Is the CCSD density matrix that of any state? Sulfur dichloride (SCl₂) with S–Cl1 at 3 Å, (14e, 9o)

The model geometry is C2v, with these bond lengths in Å: each S–Cl 2.04. Angle: Cl1–S–Cl2 104°. From there S–Cl1 is set to 3 Å, the pieces moving rigidly. H is the Coulomb Hamiltonian of 14 electrons in the 9 natural orbitals of a ¹A′ CASSCF/cc-pVDZ solution, with 18 inner orbitals (15 a′, 3 a″) kept full. This finite model is defined by its integrals in double precision, and its lower bounds say nothing about the continuum.

Orbitals (Cs labels; main atomic weights):
1 (a″): π(S–Cl); Cl2 3p 42%, S 3p 31%
2 (a″): mixed π; Cl2 3p 50%, Cl1 3p 46%
3 (a′): on S; S 3s 86%
4 (a″): π*(S–Cl); S 3p 66%, Cl1 3p 26%
5 (a′): Cl2 3p
6 (a′): σ(S–Cl2); Cl2 3p 57%, S 3p 39%
7 (a′): σ(S–Cl1); Cl1 3p 55%, S 3p 41%
8 (a′): σ*(S–Cl1); S 3p 49%, Cl1 3p 45%
9 (a′): σ*(S–Cl2); S 3p 53%, Cl2 3p 36%

The determinant Φ with occupations |222222200⟩ lies at −1316.3958 hartree. E is H's lowest singlet eigenvalue, in millihartree (mEh) from there, and −E will be called the correlation energy. Which positivity conditions do the CCSD moments break, and does that take the CCSD energy below E?

Energy bounds are rounded outwards (lower ones down, upper ones up), and the Hartree–Fock, MP2, CCSD and CCSD(T) energies towards E. The bounds' gaps, and the percentages that follow, come from the printed numbers.

⟨H⟩ is linear in the one- and two-electron density matrices (the moments), so its minimum under conditions that every state obeys is a lower bound, here certified in interval arithmetic. The minimizing moments are called the optimum. With annihilators a, occupations n = a†a and their total N, ⟨B†B⟩ ≥ 0 for any linear combination B of monomials aa (D), a†a† (Q) or a†a (G). For aaa (T1) or a†aa (T2), the three-electron terms cancel in ⟨B†B + BB†⟩ ≥ 0. The moments are spin-invariant, and obey the sum rules ⟨X(N − 14)⟩ = ⟨XS_z⟩ = 0 for X = 1 or a†a.

Full CI (282 ¹A′ functions) gives a state Ψ with the leading weights |222222200⟩ 0.767, |222222020⟩ 0.201, |222220202⟩ 0.013, |222211211⟩ 0.0073, |222220022⟩ 0.0034, |222211121⟩ 0.0017. Ψ proves E ≤ −108.486 and is numerically exact, so a lower bound's gap to that is its own slack. MP2, CCSD (iterated from the CISD amplitudes) and CCSD(T) are floating-point values for the same H, on the restricted Hartree–Fock solution that Φ relaxes to. Its HOMO–LUMO gap is 0.28 hartree. In mEh from Φ, it lies at −2.928, MP2 at −65.800, CCSD at −106.100 and CCSD(T) at −107.977.

The CCSD moments are symmetrized matrix elements between its left (Λ) and right states. They obey the sum rules and give its energy, but since the two states differ, squares need not be positive. Like the optima, they are uncertified. In this selection, n with no arrow counts both spins, and S is an orbital's spin.
rounded mean of | Ψ | CCSD | DQG+T1+T2 | DQG
n₁ | 2.000 | 2.000 | 2.000 | 1.999
n₂ | 1.999 | 1.999 | 1.999 | 1.998
n₃ | 1.996 | 1.996 | 1.996 | 1.994
n₄ | 1.996 | 1.996 | 1.995 | 1.992
n₅ | 1.989 | 1.993 | 1.989 | 1.986
n₆ | 1.956 | 1.960 | 1.956 | 1.953
n₇ | 1.587 | 1.599 | 1.588 | 1.590
n₈ | 0.428 | 0.410 | 0.428 | 0.435
n₉ | 0.049 | 0.045 | 0.050 | 0.054
a†₈↑a†₈↓a₇↓a₇↑ | −0.400 | −0.397 | −0.399 | −0.396
a†₉↑a†₉↓a₆↓a₆↑ | −0.124 | −0.127 | −0.125 | −0.127
a†₈↑a†₈↓a₄↓a₄↑ | −0.035 | −0.032 | −0.036 | −0.041
S₆·S₉ | −0.007 | −0.004 | −0.007 | −0.007
S₅·S₈ | −0.006 | −0.004 | −0.006 | −0.007

An eigenvalue is the least value of a condition's mean square over B with coefficients of norm 1. For the CCSD moments:
condition | eigenvalue | its operator B
D | above −10⁻⁵ | –
Q | −0.00022 | 0.57 a†₆↑a†₇↓ − 0.57 a†₆↓a†₇↑ − 0.37 a†₆↑a†₆↓ − 0.27 a†₇↑a†₇↓ − 0.20 a†₅↑a†₅↓ + …
G | −0.00064 | 0.57 a†₆↑a₉↑ + 0.57 a†₆↓a₉↓ + 0.34 a†₅↑a₈↑ + 0.34 a†₅↓a₈↓ − 0.20 a†₇↑a₈↑ + …
T1 | −0.00034 | 0.91 a₉↓a₉↑a₅↑ − 0.25 a₉↓a₈↑a₆↑ + 0.24 a₉↑a₈↑a₆↓ − 0.12 a₉↓a₈↑a₅↑ + 0.10 a₉↑a₈↓a₅↑ + …
T2 | −0.0021 | 0.43 a†₈↓a₇↓a₇↑ − 0.42 a†₆↑a₉↑a₅↑ + 0.37 n₈↓a₈↑ − 0.36 a†₆↓a₉↓a₅↑ − 0.35 n₇↓a₈↑ + …

CCSD violates Q, for example on orbitals 6 [σ(S–Cl2)], 7 [σ(S–Cl1)] and 9 [σ*(S–Cl2)]. Take B₁ = a†₉↑a†₉↓, B₂ = a†₆↑a†₆↓ and B₃ = a†₆↑a†₇↓.
rounded mean of | Ψ | CCSD
B₁†B₁ = (1−n₉↑)(1−n₉↓) = 1 − n₉↑ − n₉↓ + n₉↑n₉↓ | 0.96986 | 0.97418
B₂†B₂ = (1−n₆↑)(1−n₆↓) = 1 − n₆↑ − n₆↓ + n₆↑n₆↓ | 0.01659 | 0.01659
B₃†B₃ = (1−n₆↑)(1−n₇↓) = 1 − n₆↑ − n₇↓ + n₆↑n₇↓ | 0.00447 | 0.00071
B₁†B₂ = a₉↓a₉↑a†₆↑a†₆↓ = a†₆↑a†₆↓a₉↓a₉↑ | −0.12433 | −0.12720
B₁†B₃ = a₉↓a₉↑a†₆↑a†₇↓ = a†₆↑a†₇↓a₉↓a₉↑ | −0.00436 | −0.00497
B₂†B₃ = −(1 − n₆↑)a†₇↓a₆↓ | 0.00065 | 0.00084
For B = B₁ + 8B₂ − 2B₃, the last column gives ⟨B†B⟩ = 0.97418 + 64×0.01659 + 4×0.00071 − 16×0.12720 + 4×0.00497 − 32×0.00084 = −0.00342, against 0.05686 in Ψ.

CCSD violates G, for example on orbitals 5 [Cl2 3p], 6 [σ(S–Cl2)], 8 [σ*(S–Cl1)] and 9 [σ*(S–Cl2)]. Take B₁ = a†₉↑a₆↓, B₂ = a†₆↑a₉↓ and B₃ = a†₅↑a₈↓.
rounded mean of | Ψ | CCSD
B₁†B₁ = n₆↓(1−n₉↑) = n₆↓ − n₆↓n₉↑ | 0.97045 | 0.97483
B₂†B₂ = (1−n₆↑)n₉↓ = n₉↓ − n₆↑n₉↓ | 0.01694 | 0.01700
B₃†B₃ = (1−n₅↑)n₈↓ = n₈↓ − n₅↑n₈↓ | 0.00138 | 0.00048
B₁†B₂ = a†₆↓a₉↑a†₆↑a₉↓ = −a†₆↑a†₆↓a₉↓a₉↑ | 0.12433 | 0.12720
B₁†B₃ = a†₆↓a₉↑a†₅↑a₈↓ = a†₅↑a†₆↓a₉↑a₈↓ | −0.00561 | −0.00585
B₂†B₃ = a†₉↓a₆↑a†₅↑a₈↓ = −a†₅↑a†₉↓a₈↓a₆↑ | −0.00075 | −0.00124
For B = B₁ − 8B₂ − 8B₃, the last column gives ⟨B†B⟩ = 0.97483 + 64×0.01700 + 64×0.00048 − 16×0.12720 + 16×0.00585 − 128×0.00124 = −0.00677, against 0.14741 in Ψ.

CCSD violates T1, for example on orbitals 5 [Cl2 3p], 6 [σ(S–Cl2)], 8 [σ*(S–Cl1)] and 9 [σ*(S–Cl2)]. Take B₁ = a₈↑a₆↑a₅↑ and B₂ = a₉↑a₈↑a₅↑ (braces are anticommutators).
rounded mean of | Ψ | CCSD
{B₁†, B₁} = n₅↑n₆↑n₈↑ + (1−n₅↑)(1−n₆↑)(1−n₈↑) = 1 − n₅↑ − n₆↑ − n₈↑ + n₅↑n₆↑ + n₅↑n₈↑ + n₆↑n₈↑ | 0.204215 | 0.201750
{B₂†, B₂} = n₅↑n₈↑n₉↑ + (1−n₅↑)(1−n₈↑)(1−n₉↑) | 0.004502 | 0.000003
{B₁†, B₂} = −[n₅↑n₈↑ − (1−n₅↑)(1−n₈↑)]a†₆↑a₉↑ = (1 − n₅↑ − n₈↑)a†₆↑a₉↑ | −0.001874 | 0.002088
In the last column the cross term's size exceeds the Cauchy–Schwarz limit √(0.201750×0.000003) = 0.000778. For B = B₁ − 61B₂, ⟨B†B + BB†⟩ = 0.201750 + 3721×0.000003 − 122×0.002088 = −0.041823, against 17.184785 in Ψ.

CCSD violates T2, for example on orbitals 1 [π(S–Cl)], 6 [σ(S–Cl2)], 7 [σ(S–Cl1)], 8 [σ*(S–Cl1)] and 9 [σ*(S–Cl2)]. Take B₁ = a†₉↓a₆↑a₁↑, B₂ = a†₈↓a₇↑a₁↑, B₃ = a†₇↓a₈↑a₁↑ and B₄ = a†₆↓a₉↑a₁↑.
rounded mean of | Ψ | CCSD
{B₁†, B₁} = n₁↑n₆↑(1−n₉↓) + (1−n₁↑)(1−n₆↑)n₉↓ = n₉↓ + n₁↑n₆↑ − n₁↑n₉↓ − n₆↑n₉↓ | 0.97043 | 0.97482
{B₂†, B₂} = n₁↑n₇↑(1−n₈↓) + (1−n₁↑)(1−n₇↑)n₈↓ | 0.78560 | 0.79427
{B₃†, B₃} = n₁↑(1−n₇↓)n₈↑ + (1−n₁↑)n₇↓(1−n₈↑) | 0.20610 | 0.19994
{B₄†, B₄} = n₁↑(1−n₆↓)n₉↑ + (1−n₁↑)n₆↓(1−n₉↑) | 0.01696 | 0.01702
{B₁†, B₂} = −[n₁↑ + (1−n₁↑)]a†₆↑a†₈↓a₉↓a₇↑ = −a†₆↑a†₈↓a₉↓a₇↑ | 0.00946 | 0.01098
{B₁†, B₃} = −[n₁↑ + (1−n₁↑)]a†₆↑a†₇↓a₉↓a₈↑ = −a†₆↑a†₇↓a₉↓a₈↑ | 0.01582 | 0.01733
{B₁†, B₄} = −[n₁↑ + (1−n₁↑)]a†₆↑a†₆↓a₉↓a₉↑ = −a†₆↑a†₆↓a₉↓a₉↑ | 0.12433 | 0.12720
{B₂†, B₃} = −[n₁↑ + (1−n₁↑)]a†₇↑a†₇↓a₈↓a₈↑ = −a†₇↑a†₇↓a₈↓a₈↑ | 0.39967 | 0.39688
{B₂†, B₄} = −[n₁↑ + (1−n₁↑)]a†₆↓a†₇↑a₉↑a₈↓ = −a†₆↓a†₇↑a₉↑a₈↓ | 0.01582 | 0.01733
{B₃†, B₄} = −[n₁↑ + (1−n₁↑)]a†₆↓a†₈↑a₉↑a₇↓ = −a†₆↓a†₈↑a₉↑a₇↓ | 0.00946 | 0.01098
For B = 2B₁ − 3B₂ + 7B₃ − 16B₄, the last column gives ⟨B†B + BB†⟩ = 4×0.97482 + 9×0.79427 + 49×0.19994 + 256×0.01702 − 12×0.01098 + 28×0.01733 − 64×0.12720 − 42×0.39688 + 96×0.01733 − 224×0.01098 = −0.05023, against 0.37864 in Ψ.

The lower bounds L are:
conditions | L | gap over −E | seconds
DQ | −202.529 | 87% | 0.6
DQG | −111.834 | 3.1% | 1
DQG+T1 | −111.375 | 2.7% | 2.0
DQG+T1+T2 | −108.602 | 0.11% | 21
Each comes with an identity ⟨H⟩ − L = a sum of squares, which holds for any moments that obey the sum rules. Split by condition, the certificates found give, in mEh:
certificate | moments | D | Q | G | T1 | T2 | rounding | ⟨H⟩ − L
DQ | Ψ | 6.200 | 87.842 | – | – | – | 0.001 | 94.043
DQ | CCSD | 5.689 | 90.740 | – | – | – | 0.000 | 96.429
DQG | Ψ | 0.096 | 1.320 | 1.932 | – | – | 0.000 | 3.348
DQG | CCSD | 0.075 | 1.938 | 3.721 | – | – | 0.000 | 5.734
DQG+T1 | Ψ | 0.000 | 1.152 | 1.393 | 0.343 | – | 0.001 | 2.889
DQG+T1 | CCSD | 0.000 | 1.843 | 3.088 | 0.344 | – | 0.000 | 5.275
DQG+T1+T2 | Ψ | 0.000 | 0.004 | 0.000 | 0.000 | 0.111 | 0.001 | 0.116
DQG+T1+T2 | CCSD | 0.000 | 0.075 | 0.000 | 0.000 | 2.427 | 0.000 | 2.502

CCSD is at least 2.386 mEh above E (about 2.2% of −E), although no state has its moments. CCSD(T) is at least 0.509 mEh above E (about 0.47% of −E). MP2 is at least 42.686 mEh above E (about 39% of −E).